Squares of differential operators for a quartic dispersion

(a) On the line, with p = −i d/dx, let H = p⁴ + 6x⁴ + (1/2)x². Enclose E₀, the infimum of ⟨H⟩.
(b) As in (a), with H = p⁴ + 6x⁴ + 2x².
(c) As in (a), with H = p⁴ + 6x⁴ + 6x².

Bounds are rounded outwards (lower ones down, upper ones up). Gaps and percentages come from the rounded numbers as printed.

(a) H is real, so take ψ real. Products are reduced by parts: ∫fψψ′ = −½∫f′ψ², ∫fψ′ψ″ = −½∫f′ψ′² and ∫fψψ″ = ∫(½f″ψ² − fψ′²).

The squares
  ‖ψ″ + ψ‖² = ⟨p⁴ − 2p² + 1⟩
  6‖x²ψ − (1/3)ψ‖² = ⟨6x⁴ − 4x² + 2/3⟩
  2‖ψ′ + (3/2)xψ‖² = ⟨2p² + (9/2)x² − 3⟩
add up to ⟨H − 4/3⟩, so E₀ ≥ 4/3 > 1.33.

Mixing xψ′ into the squares does better:
  ‖ψ″ + (61/25)x²ψ + (11/5)xψ′ + (29/25)ψ‖² = ⟨p⁴ − (1/25)px²p − (113/25)p² + (3721/625)x⁴ − (6527/625)x² + 2296/625⟩
  (29/625)‖x²ψ + (20/29)xψ′ − (19/29)ψ‖² = ⟨(16/725)px²p + (29/625)x⁴ − (98/625)x² + 741/18125⟩
  (13/725)‖xψ′ − (8/13)ψ‖² = ⟨(13/725)px²p + 168/9425⟩
  (113/25)‖ψ′ + (177/113)xψ‖² = ⟨(113/25)p² + (31329/2825)x² − 177/25⟩
  (57/5650)‖xψ‖² = ⟨(57/5650)x²⟩
These add up to ⟨H − 1088/325⟩, so E₀ ≥ 1088/325 > 3.34.

The state e^(−3x²/4) has ⟨p⁴⟩ = 27/16, ⟨x⁴⟩ = 1/3 and ⟨x²⟩ = 1/3, so E₀ ≤ 27/16 + 2 + 1/6 = 185/48 < 3.86.

The state (1 − x²/5)e^(−x²/2) has ⟨p⁴⟩ = 537/332, ⟨x⁴⟩ = 105/332 and ⟨x²⟩ = 55/166, so E₀ ≤ 537/332 + 315/166 + 55/332 = 611/166 < 3.69.

So 3.34 ≤ E₀ ≤ 3.69, a gap of 9.8% of the height above the least value of H's Weyl symbol (3.58). Numerically (uncertified) E₀ ≈ 3.582. On the same scale the lower bounds 1.33 and 3.34 miss it by 63% and 6.8%, and the upper bounds 3.86 and 3.69 by 7.8% and 3.0%.

(b) The squares
  ‖ψ″ + ψ‖² = ⟨p⁴ − 2p² + 1⟩
  6‖x²ψ − (7/24)ψ‖² = ⟨6x⁴ − (7/2)x² + 49/96⟩
  2‖ψ′ + (13/8)xψ‖² = ⟨2p² + (169/32)x² − 13/4⟩
  (7/32)‖xψ‖² = ⟨(7/32)x²⟩
add up to ⟨H − 167/96⟩, so E₀ ≥ 167/96 > 1.73.

Mixing xψ′ into the squares does better:
  ‖ψ″ + (39/16)x²ψ + (35/16)xψ′ + (19/16)ψ‖² = ⟨p⁴ − (23/256)px²p − (73/16)p² + (1521/256)x⁴ − (2613/256)x² + 59/16⟩
  (15/256)‖x²ψ + (11/15)xψ′ − (1/3)ψ‖² = ⟨(121/3840)px²p + (15/256)x⁴ − (43/256)x² + 1/48⟩
  (7/120)‖xψ′ + (5/7)ψ‖² = ⟨(7/120)px²p − 1/84⟩
  (73/16)‖ψ′ + (120/73)xψ‖² = ⟨(73/16)p² + (900/73)x² − 15/2⟩
  (27/584)‖xψ‖² = ⟨(27/584)x²⟩
These add up to ⟨H − 213/56⟩, so E₀ ≥ 213/56 > 3.80.

The state e^(−3x²/4) has ⟨p⁴⟩ = 27/16, ⟨x⁴⟩ = 1/3 and ⟨x²⟩ = 1/3, so E₀ ≤ 27/16 + 2 + 2/3 = 209/48 < 4.36.

The state (1 − x²/5)e^(−3x²/5) has ⟨p⁴⟩ = 423/205, ⟨x⁴⟩ = 1475/5904 and ⟨x²⟩ = 145/492, so E₀ ≤ 423/205 + 1475/984 + 145/246 = 6809/1640 < 4.16.

So 3.80 ≤ E₀ ≤ 4.16, a gap of 8.9% of the height above the least value of H's Weyl symbol (4.05). Numerically (uncertified) E₀ ≈ 4.054. On the same scale the lower bounds 1.73 and 3.80 miss it by 57% and 6.3%, and the upper bounds 4.36 and 4.16 by 7.6% and 2.6%.

(c) The squares
  ‖ψ″ + ψ‖² = ⟨p⁴ − 2p² + 1⟩
  6‖x²ψ − (1/6)ψ‖² = ⟨6x⁴ − 2x² + 1/6⟩
  2‖ψ′ + 2xψ‖² = ⟨2p² + 8x² − 4⟩
add up to ⟨H − 17/6⟩, so E₀ ≥ 17/6 > 2.83.

Mixing xψ′ into the squares does better:
  ‖ψ″ + (61/25)x²ψ + (11/5)xψ′ + (33/25)ψ‖² = ⟨p⁴ − (1/25)px²p − (121/25)p² + (3721/625)x⁴ − (6039/625)x² + 2324/625⟩
  (29/625)‖x²ψ + (20/29)xψ′ + (12/29)ψ‖² = ⟨(16/725)px²p + (29/625)x⁴ − (36/625)x² − 96/18125⟩
  (13/725)‖xψ′ + (2/13)ψ‖² = ⟨(13/725)px²p − 22/9425⟩
  (121/25)‖ψ′ + (218/121)xψ‖² = ⟨(121/25)p² + (47524/3025)x² − 218/25⟩
  (29/3025)‖xψ‖² = ⟨(29/3025)x²⟩
These add up to ⟨H − 1628/325⟩, so E₀ ≥ 1628/325 > 5.00.

The state e^(−5x²/6) has ⟨p⁴⟩ = 25/12, ⟨x⁴⟩ = 27/100 and ⟨x²⟩ = 3/10, so E₀ ≤ 25/12 + 81/50 + 9/5 = 1651/300 < 5.51.

The state (1 − x²/4)e^(−5x²/8) has ⟨p⁴⟩ = 13425/5312, ⟨x⁴⟩ = 84/415 and ⟨x²⟩ = 22/83, so E₀ ≤ 13425/5312 + 504/415 + 132/83 < 5.34.

So 5.00 ≤ E₀ ≤ 5.34, a gap of 6.5% of the height above the least value of H's Weyl symbol (5.24). Numerically (uncertified) E₀ ≈ 5.240. On the same scale the lower bounds 2.83 and 5.00 miss it by 46% and 4.6%, and the upper bounds 5.51 and 5.34 by 5.2% and 1.9%.